Three qubits on a chain with XY exchange, and one mode with transverse coupling

With Pauli matrices X, Y, Z and an untruncated oscillator a, in units of a's quantum,
H = 0.5(Z₁ + Z₂ + Z₃) + 0.5(X₁X₂ + Y₁Y₂ + X₂X₃ + Y₂Y₃) + a†a + (X₁ − X₂ + X₃)(a + a†).
Bound the ground energy E from below, by sums of squares and by constraints on the ground state's moments.

Bounds are rounded outwards (lower ones down, upper ones up). Gaps and percentages come from the printed numbers, unless stated otherwise.

H is real and commutes with Z₁Z₂Z₃(−1)^(a†a) and the relabelling (3 → 1, 1 → 3). A Ritz state with up to 40 quanta gives E ≤ −10.0778611, which is S ≈ 8.16 below the uncoupled level at −1.914. Dropping the square A†A with A = X₁ − X₂ + X₃ + a leaves −3 + 0.5(Z₁ + Z₂ + Z₃) + 2.5(X₁X₂ + X₂X₃) + 0.5(Y₁Y₂ + Y₂Y₃) − 2X₁X₃, so E ≥ −10.2300, a gap of 0.019 S.

Any other squares A†A may be dropped too, if what remains acts on the qubits alone. Letting A combine a, a† and qubit operators of the same symmetry gives −10.0949, closing 89% of that gap. Further terms in A, the best pair first, with the runners-up in brackets:
X₁X₃a and X₁X₃a†: −10.0801, 99% closed (in their place, the pair with Z₁Z₂Z₃a would reach about −10.0837 and that with Y₁Z₂Y₃a −10.0838).

Allowing every A that is linear in the oscillator is the same as minimizing ⟨H⟩ over moments of degree 2 with all ⟨A†A⟩ ≥ 0, and gives −10.0792. An eigenstate also has ⟨[H, O]⟩ = 0, which that optimum violates. Of the most violated cases, these four gain most, with shares from unrounded bounds:
[H, Z₁X₂a] = Z₁ − iY₁X₂ − Z₁X₂X₃ − iY₁a − Z₁X₂a + iZ₁Y₂a − iZ₁Z₂Y₃a − 2i(Y₁X₂a² + Y₁X₂a†a) has the mean 0.15. Imposed alone, it closes 57% of what is left.
[H, X₁Z₃a] = −Z₃ − iX₁Y₃ + X₁X₂Z₃ − X₁Z₃a + iY₁Z₃a − i(X₁X₂Y₃a − X₁Y₂X₃a + Z₁Y₂Z₃a) − 2i(X₁Y₃a² + X₁Y₃a†a) has the mean −0.15. Imposed alone, it closes 55% of what is left.
[H, X₁Y₂Y₃a] = −Y₂Y₃ + i(X₁Y₂Z₃ − X₁Z₂Y₃) − i(Z₁Y₃a − Z₂Y₃a) − i(X₁X₂Y₃a + X₁Y₂X₃a − Y₁Y₂Y₃a) − X₁Y₂Y₃a + 2i(X₁Y₂Z₃a² + X₁Y₂Z₃a†a − X₁Z₂Y₃a² − X₁Z₂Y₃a†a) has the mean −0.16. Imposed alone, it closes 43% of what is left.
[H, X₁Z₂Z₃a] = −Z₂Z₃ + i(X₁Y₂Z₃ − X₁Z₂Y₃) − iY₂Z₃a − X₁Z₂Z₃a + iY₁Z₂Z₃a + 2i(X₁Y₂Z₃a² + X₁Y₂Z₃a†a − X₁Z₂Y₃a² − X₁Z₂Y₃a†a) has the mean −0.14. Imposed alone, it closes 38% of what is left.
A ground state has ⟨O†[H, O]⟩ ≥ 0 as well, since O cannot lower its energy. One case limits the fourth moment:
O = a²: ⟨2(X₁a†²a − X₂a†²a + X₃a†²a) + 2a†²a²⟩ ≤ 0.

In the table O runs over the products whose commutator fits the degree, and ⟨Oᵢ†[H, Oⱼ]⟩ is a positive matrix. A row keeps the bound from a subset of its constraints if that came out higher.
constraints | moments | lower bound | gap/S | time
degree 2: squares | 67 | −10.0792 | 1.6e-4 | 40 ms
and [H, O] | 67 | −10.077907 | 5.6e-6 | 40 ms
and O†[H, O] | 67 | −10.077907* | 5.6e-6 | 0.2 s
degree 4: squares alone | 161 | −10.0792 | 1.6e-4 | 0.2 s
and O†[H, O] for O = a² | 161 | −10.07810 | 2.9e-5 | 0.2 s
and [H, O] | 161 | −10.0778684 | 8.9e-7 | 0.2 s
and O†[H, O] | 161 | −10.0778684* | 8.9e-7 | 3 s
*Proved, but the solver was too inaccurate to tell whether these constraints give more.
Squares of degree 4 alone gain nothing, as their quartic terms cannot cancel. The solver's residuals are bounded with the ground state's ‖aᵏψ‖ ≤ 3ᵏ, which follows from taking those powers for O. Maximizing ⟨H⟩ under the last row's constraints gives E ≤ −10.07691 with no trial state.

With ⟨H⟩ held below the Ritz bound, the sixth row encloses these moments of the equal mixture of ground states:
moment | first row's optimum (uncertified) | proved
⟨Z₁⟩ | −0.079 | [−0.0786, −0.0784]
⟨Z₂⟩ | −0.071 | [−0.0724, −0.0723]
⟨X₁X₂⟩ | −0.993 | [−0.9931, −0.9930]
⟨Y₁Y₂⟩ | −0.043 | [−0.0409, −0.0408]
⟨X₁a⟩ | −2.975 | [−2.9763, −2.9760]
⟨X₂a⟩ | 2.974 | [2.9749, 2.9752]
⟨a²⟩ | 8.925 | [8.9270, 8.9276]
⟨a†a⟩ | 8.922 | [8.924, 8.926]